# Superexchange as a rigorous lower bound: the π electrons of the molecule O=C=C1CC=N1 with its O–C2 bond stretched to 2.90 Å

The molecule C₄H₃NO (SMILES O=C=C1CC=N1, with its heavy atoms numbered from the left), with its O–C2 bond stretched from 1.16 to 2.90 Å. Bond lengths in Å: C2–C3, C5–N 1.29. We keep 6 electrons in 5 atom-centred combinations of RHF/6-31G orbitals, and freeze the other 36. They are 1 = p(O), 2 = p(C2), 3 = p(C3), 4 = p(C5), 5 = p(N). Only the Coulomb integrals (pp|qq) are kept, and the mean field of the others is included in h.

H = Σ h_pq E_pq + ½ Σ (pq|rs) (E_pq E_rs − δ_qr E_ps), where E_pq = a†_p↑ a_q↑ + a†_p↓ a_q↓. It is defined by these rounded integrals, in units of 10 millihartree, with h_pq = h_qp and (pq|rs) = (qp|rs) = (rs|pq). Any others are zero.
h11 = −183, h22 = −144, h33 = −160, h44 = −133, h55 = −161, h12 = −1, h23 = −17, h25 = 2, h34 = −1, h35 = −13, h45 = −16
(11|11) = 80, (11|22) = 18, (11|33) = 12, (11|44) = 9, (11|55) = 10, (22|22) = 62, (22|33) = 34, (22|44) = 16, (22|55) = 20, (33|33) = 64, (33|44) = 24, (33|55) = 33, (44|44) = 62, (44|55) = 35, (55|55) = 73

Proved bounds are rounded outwards, and the gaps between them come from the printed numbers. Means, estimates and other approximate numbers below are rounded one at a time, so a list of them can miss its exact total in the last digit, and one that shows as zero may just be small. The bounds and gains that are used to compare choices come from unrounded coefficients, so a proof with rounded ones can differ from them. Choices that are combined are tuned again together, so their gains do not simply add.

The aim is to bound the lowest energy E of 6 electrons from below, starting from the limit of weak hopping. Write n_p = E_pp, T_pq = E_pq + E_qp and S_p for the spin in orbital p, with numbers in place of subscripts, as in T12.

## Charges, spins and hops

H = D − T12 − 17 T23 + 2 T25 − T34 − 13 T35 − 16 T45,
where D depends only on the occupations. It is Σ h_pp n_p, plus (pp|pp) for each doubly occupied orbital, plus (pp|qq) n_p n_q for each p < q.

Writing the occupations of orbitals 1 to 5 in a row, D is lowest for 21111, where it is −624. If the hops t T_pq between two singly occupied orbitals lead to occupations that are higher by Δ and Δ′, second-order perturbation theory lowers their singlet by J ≈ 2t²/Δ + 2t²/Δ′. That is Anderson's superexchange, which is an estimate and not a bound.

| hop | t | rise in D | estimated J |
| --- | --- | --- | --- |
| T12 | −1 | 60 (to 12111) | none |
| T23 | −17 | 35 (to 22011), 23 (to 20211) | 41.64 |
| T25 | 2 | 57 (to 22110), 38 (to 20112) | 0.35 |
| T34 | −1 | 35 (to 21201), 43 (to 21021) | 0.10 |
| T35 | −13 | 39 (to 21210), 32 (to 21012) | 19.23 |
| T45 | −16 | 40 (to 21120), 25 (to 21102) | 33.28 |

## A trial state

H is small enough to diagonalize numerically, so we use the ground state to choose the total spin and up to six ways to pair the spins. Start from a spin state Φ with the occupations 21111, creating the electrons in the order of their orbitals. A bracket [pq] means that the spins of p and q are ↑↓ − ↓↑. Then mix in the hops, with amplitudes that are tuned between 0 and twice the estimate −t/Δ, and rounded:
Φ = 10[23][45] + [24][35]
X = 0.02 E21 + 0.35 E23 + 0.44 E32 − 0.07 E25 + 0.06 E34 + 0.27 E35 + 0.25 E53 + 0.3 E45 + 0.44 E54
ψ = (1 + X + X²/2) Φ
Summing exactly over its determinants gives, for the main couplings and hops,
⟨S2·S3⟩ ≈ −0.54, ⟨S3·S5⟩ ≈ −0.05, ⟨S4·S5⟩ ≈ −0.55
⟨T23⟩ ≈ 1.61, ⟨T35⟩ ≈ 0.43, ⟨T45⟩ ≈ 1.55
The hops contribute −58.018 to its energy and the rest of H −609.689, both rounded up, so E ≤ −667.70.

## Completing the square on each hop

When orbitals p and q hold two electrons, T_pq connects only their singlet |s⟩ to |20⟩ and |02⟩, each with the amplitude √2. For any α, α′ > 0 take the vectors x = α|20⟩ + √2 t|s⟩ and y = α′|02⟩ + √2 t|s⟩. The nonnegative operator xx†/α + yy†/α′ is then that part of t T_pq, plus α|20⟩⟨20| + α′|02⟩⟨02| + J|s⟩⟨s|. When they hold one or three electrons, T_pq has the eigenvalues ±1, so t T_pq + |t| ≥ 0. Altogether,
t T_pq ≥ −F(n_p, n_q) − J |s⟩⟨s|, with J = 2t²/α + 2t²/α′,
where F(2, 0) = α, F(0, 2) = α′, F = |t| when n_p + n_q is odd, and F = 0 otherwise. On singly occupied orbitals |s⟩⟨s| = ¼ − S_p·S_q.

A larger α gives a smaller J, but it is taken from the energy of the ionic occupations, which mustn't sink below the rest. So α can be about Δ, less |t| for each other hop that the transfer leaves with an odd number of electrons, plus the spin energy that the transfer destroys. Occupations with two transfers limit the sum of two α, and at a fixed sum, Σ t²/α is least with each α in proportion to |t|. These values were tuned numerically, and each J is rounded up. To allow for rounding, the tuning for a proof keeps 1.5 millihartree to spare on all the occupations but those of Φ.

| hop | Σ of the sizes of the other hops at its ends | α | α′ | J |
| --- | --- | --- | --- | --- |
| T12 | 19 | 0.03 | 3.3 | 67.28 |
| T23 | 17 | 46 | 42 | 26.33 |
| T25 | 47 | 28 | 18 | 0.74 |
| T34 | 46 | 9.1 | 17 | 0.34 |
| T35 | 36 | 27 | 25 | 26.04 |
| T45 | 16 | 47 | 41 | 23.39 |

A hop that has an odd number of electrons in 21111 itself would lose a whole |t| there. But its two values of F need only have a product of at least t², so move most of the cost to the other side:
T12: F(1, 2) = 49 and F(2, 1) = 0.03

Now H is at least D − Σ F plus spin terms. These are −J/4 for each hop whose orbitals are both singly occupied, and the Heisenberg model
67.28 S1·S2 + 26.33 S2·S3 + 0.74 S2·S5 + 0.34 S3·S4 + 26.04 S3·S5 + 23.39 S4·S5

## Bounding the spins

In 21111 only orbitals 2, 3, 4 and 5 have spins, so concentrate on the couplings among those, and bound each of the others by itself. Each S_p·S_q lies between −¾ and ¼, which gives about −57.63. But a spin can't satisfy all its couplings at once, so split the model into clusters and bound each whole. Three spins with the couplings a, b and c have their lowest doublet at −(a + b + c)/4 − ½ √(a² + b² + c² − ab − bc − ca), because adding (a + b + c)/4 leaves an operator whose square is constant on doublets. The formula for three spins also gives the lowest singlet of four spins, with a, b, c = J12 + J34, J13 + J24, J14 + J23 in terms of their couplings. Every level of four spins that isn't a singlet appears among the four states with one spin down.

- 26.33 S2·S3 + 0.74 S2·S5 + 0.34 S3·S4 + 26.04 S3·S5 + 23.39 S4·S5 has a, b, c = 49.72, 26.04, 1.08, so the lowest singlet is near −40.27, the lowest state with one spin down near −24.41 and the state with all spins up near 19.21. It is at least −40.28.

With −J/4 for each hop between lone spins, summed and rounded down, the spin terms in 21111 are at least −40.28 − 19.21 = −59.49.

## Checking the occupations

An empty or doubly occupied orbital has no spin, so it drops out of its clusters, and what is left of each is bounded in the same way, rounding down. What remains is a classical problem: to find the lowest total among the 45 ways to occupy the orbitals. The closest contenders are these.

| occupations | D − D(21111) | Σ F | spin terms, at least | total |
| --- | --- | --- | --- | --- |
| 21111 | 0 | 0.03 | −59.49 | −59.52 |
| 11211 | 61 | 31 | −90.87 | −60.87 |
| 11112 | 64 | 31 | −93.7 | −60.7 |
| 11220 | 93 | 93 | −67.28 | −67.28 |

The other 41 have totals of at least −58.43. Hence E ≥ −624 − 67.28 = −691.28.

The lower bound is at most 23.58 below the upper bound. Evaluating each nonnegative part in ψ shows where that slack lies.

| part | slack |
| --- | --- |
| the squares for T23 | 2.33 |
| the squares for T35 | 5.11 |
| the squares for T45 | 2.24 |
| the squares for the weaker hops | 2.50 |
| the bounds on the spin terms | 0.79 |
| occupations whose total isn't the lowest | 10.60 |
| rounding of the total and of the rows above | 0.01 |

## Letting α depend on the other orbitals

A transfer can cost much less once other electrons have moved, and a single α has to respect the cheapest case. The least rise in D for each of the main hops between lone spins, first from 21111 and then from any occupations with one electron at each of its ends, is: T23, 23 and 2; T25, 38 and 18; T34, 35 and 15; T35, 32 and 7; T45, 25 and 20.

The other orbitals' occupations commute with T_pq, so its squares may depend on them. When they differ from those in 21111, use other values β and β′ in place of α and α′. The singlet then costs 2t²/β + 2t²/β′, and any excess over J, rounded up, becomes F(1, 1).

With everything optimized again and nothing rounded, the bound would be about −682.79 without any β. From there, using β for one hop would gain (computed, not proved): T23, 1.50; T25, 0.02; T34, 0.02; T35, 4.12; T45, 1.53. Doing it for all of these would gain 4.15. A hop can help with others though not alone, so start from all of them, and leave out each in turn, smallest gain first, if nine tenths of that total remains. Doing it for T35, and going through the proof again with rounded values, gives a bound of −693.64 (computed). That is no better than before, so keep the first proof.

## Result

So −691.28 ≤ E ≤ −667.70 is proved for this Hamiltonian. The window is 23.58 wide (about 236 millihartree). Diagonalizing in floating point gives E ≈ −670.19, which isn't part of the proof.

# The same method for one C–C π bond and one C–H σ bond of cycloheptatriene with its C5–H12 bond stretched to 2.35 Å

Cycloheptatriene (C₇H₈, SMILES C1=CC=CC=CC1, with its heavy atoms numbered from the left), with its C5–H12 bond stretched from 1.08 to 2.35 Å. Bond lengths in Å: C5–C6 1.34. We keep 4 electrons in 4 atom-centred combinations of RHF/6-31G orbitals, and freeze the other 46. They are 1 = sp(C5→H12), 2 = s(H12), 3 = p(C5), 4 = p(C6). Only the Coulomb integrals (pp|qq) and the larger exchange integrals (pq|pq) are kept, and the mean field of the others is included in h.

H = Σ h_pq E_pq + ½ Σ (pq|rs) (E_pq E_rs − δ_qr E_ps), where E_pq = a†_p↑ a_q↑ + a†_p↓ a_q↓. It is defined by these rounded integrals, in units of 10 millihartree, with h_pq = h_qp and (pq|rs) = (qp|rs) = (rs|pq). Any others are zero.
h11 = −148, h22 = −111, h33 = −140, h44 = −113, h12 = −10, h34 = −17
(11|11) = 63, (11|22) = 28, (11|33) = 53, (11|44) = 30, (22|22) = 59, (22|33) = 22, (22|44) = 17, (33|33) = 60, (33|44) = 33, (44|44) = 59
(13|13) = 4

The aim is to bound the lowest energy E of 4 electrons from below, starting from the limit of weak hopping.

## Charges, spins and hops

An exchange integral K = (pq|pq) contributes −2K S_p·S_q − ½ K n_p n_q, and also moves a pair between the occupations (n_p, n_q) = (2, 0) and (0, 2) with the amplitude K. Adding K to the energy of each of those two makes that pair hopping a square. Dropping these squares leaves
H ≥ D − 10 T12 − 17 T34 − 8 S1·S3,
where D depends only on the occupations. It is Σ h_pp n_p, plus (pp|pp) for each doubly occupied orbital, plus ((pp|qq) − ½ K) n_p n_q for each p < q, less K where they hold (2, 0) or (0, 2).

Writing the occupations of orbitals 1 to 4 in a row, D is lowest for 1111, where it is −331.

| hop | t | rise in D | estimated J |
| --- | --- | --- | --- |
| T12 | −10 | 40 (to 2011), 26 (to 0211) | 12.69 |
| T34 | −17 | 26 (to 1120), 27 (to 1102) | 43.64 |

## A trial state

H is small enough to diagonalize numerically, so we use the ground state to choose the total spin and up to six ways to pair the spins. Start from a spin state Φ with the occupations 1111, creating the electrons in the order of their orbitals. A bracket [pq] means that the spins of p and q are ↑↓ − ↓↑. Then mix in the hops, with amplitudes that are tuned between 0 and twice the estimate −t/Δ, and rounded:
Φ = 5[12][34] − [13][24]
X = 0.23 E12 + 0.34 E21 + 0.45 E34 + 0.41 E43
ψ = (1 + X + X²/2) Φ
Summing exactly over its determinants gives, for the main couplings and hops,
⟨S1·S2⟩ ≈ −0.62, ⟨S1·S3⟩ ≈ 0.06, ⟨S3·S4⟩ ≈ −0.54
⟨T12⟩ ≈ 1.40, ⟨T34⟩ ≈ 1.74
The hops contribute −43.498 to its energy and the rest of H −319.616, both rounded up, so E ≤ −363.11.

## Completing the square on each hop

These values were tuned numerically, and each J is rounded up.

| hop | Σ of the sizes of the other hops at its ends | α | α′ | J |
| --- | --- | --- | --- | --- |
| T12 | 0 | 33 | 26 | 13.76 |
| T34 | 0 | 43 | 51 | 24.78 |

Now H is at least D − Σ F plus spin terms. These are −J/4 for each hop whose orbitals are both singly occupied, and the Heisenberg model
13.76 S1·S2 − 8 S1·S3 + 24.78 S3·S4

## Bounding the spins

Each S_p·S_q lies between −¾ and ¼, which gives about −30.91. But a spin can't satisfy all its couplings at once, so split the model into clusters and bound each whole.

- 13.76 S1·S2 − 8 S1·S3 + 24.78 S3·S4 has a, b, c = 38.54, −8, 0, so the lowest singlet is near −29.19, the lowest state with one spin down near −15.70 and the state with all spins up near 7.64. It is at least −29.19.

With −J/4 for each hop between lone spins, summed and rounded down, the spin terms in 1111 are at least −29.19 − 9.64 = −38.83.

## Checking the occupations

What remains is a classical problem: to find the lowest total among the 19 ways to occupy the orbitals. The closest contenders are these.

| occupations | D − D(1111) | Σ F | spin terms, at least | total |
| --- | --- | --- | --- | --- |
| 1111 | 0 | 0 | −38.83 | −38.83 |
| 1102 | 27 | 51 | −13.76 | −37.76 |
| 0220 | 32 | 69 | 0 | −37 |
| 2002 | 47 | 84 | 0 | −37 |

The other 15 have totals of at least −30.76. Hence E ≥ −331 − 38.83 = −369.83.

The lower bound is at most 6.72 below the upper bound.

| part | slack |
| --- | --- |
| the squares for T12 | 1.92 |
| the squares for T34 | 0.90 |
| the squares for pair hopping | 0.14 |
| the bounds on the spin terms | 0.06 |
| occupations whose total isn't the lowest | 3.70 |

## Letting α depend on the other orbitals

The least rise in D for each of the main hops between lone spins, first from 1111 and then from any occupations with one electron at each of its ends, is: T12, 26 and 6; T34, 26 and 6.

The other orbitals' occupations commute with T_pq, so its squares may depend on them. When they differ from those in 1111, use other values β and β′ in place of α and α′.

With everything optimized again and nothing rounded, the bound would be about −369.21 without any β. From there, using β for one hop would gain (computed, not proved): T12, 3.31; T34, 3.48. Doing it for all of these would gain 3.65. A hop can help with others though not alone, so start from all of them, and leave out each in turn, smallest gain first, if nine tenths of that total remains. Do it for T34.

| hop | α | α′ | J | β, β′ and F(1, 1) |
| --- | --- | --- | --- | --- |
| T12 | 43 | 29 | 11.55 | none |
| T34 | 49 | 50 | 23.36 | 36, 37, 8.32 |

The clusters become
- 11.55 S1·S2 − 8 S1·S3 + 23.36 S3·S4 has a, b, c = 34.91, −8, 0, so the lowest singlet is near −26.49, the lowest state with one spin down near −15.18 and the state with all spins up near 6.73. It is at least −26.49.

With −J/4 for each hop between lone spins, summed and rounded down, the spin terms in 1111 are at least −26.49 − 8.73 = −35.22.

| occupations | D − D(1111) | Σ F | spin terms, at least | total |
| --- | --- | --- | --- | --- |
| 1111 | 0 | 0 | −35.22 | −35.22 |
| 0211 | 26 | 37.32 | −23.36 | −34.68 |
| 1120 | 26 | 49 | −11.56 | −34.56 |
| 1102 | 27 | 50 | −11.56 | −34.56 |
| 0220 | 32 | 65 | 0 | −33 |
| 2011 | 40 | 51.32 | −23.36 | −34.68 |
| 2002 | 47 | 80 | 0 | −33 |

The other 12 have totals of at least −24. Hence E ≥ −331 − 35.22 = −366.22.

The lower bound is at most 3.11 below the upper bound.

| part | slack |
| --- | --- |
| the squares for T12 | 0.91 |
| the squares for T34 | 0.51 |
| the squares for pair hopping | 0.14 |
| the bounds on the spin terms | 0.04 |
| occupations whose total isn't the lowest | 1.51 |

## Result

So −366.22 ≤ E ≤ −363.11 is proved for this Hamiltonian. The window is 3.11 wide (about 31 millihartree). Diagonalizing in floating point gives E ≈ −364.26, which isn't part of the proof.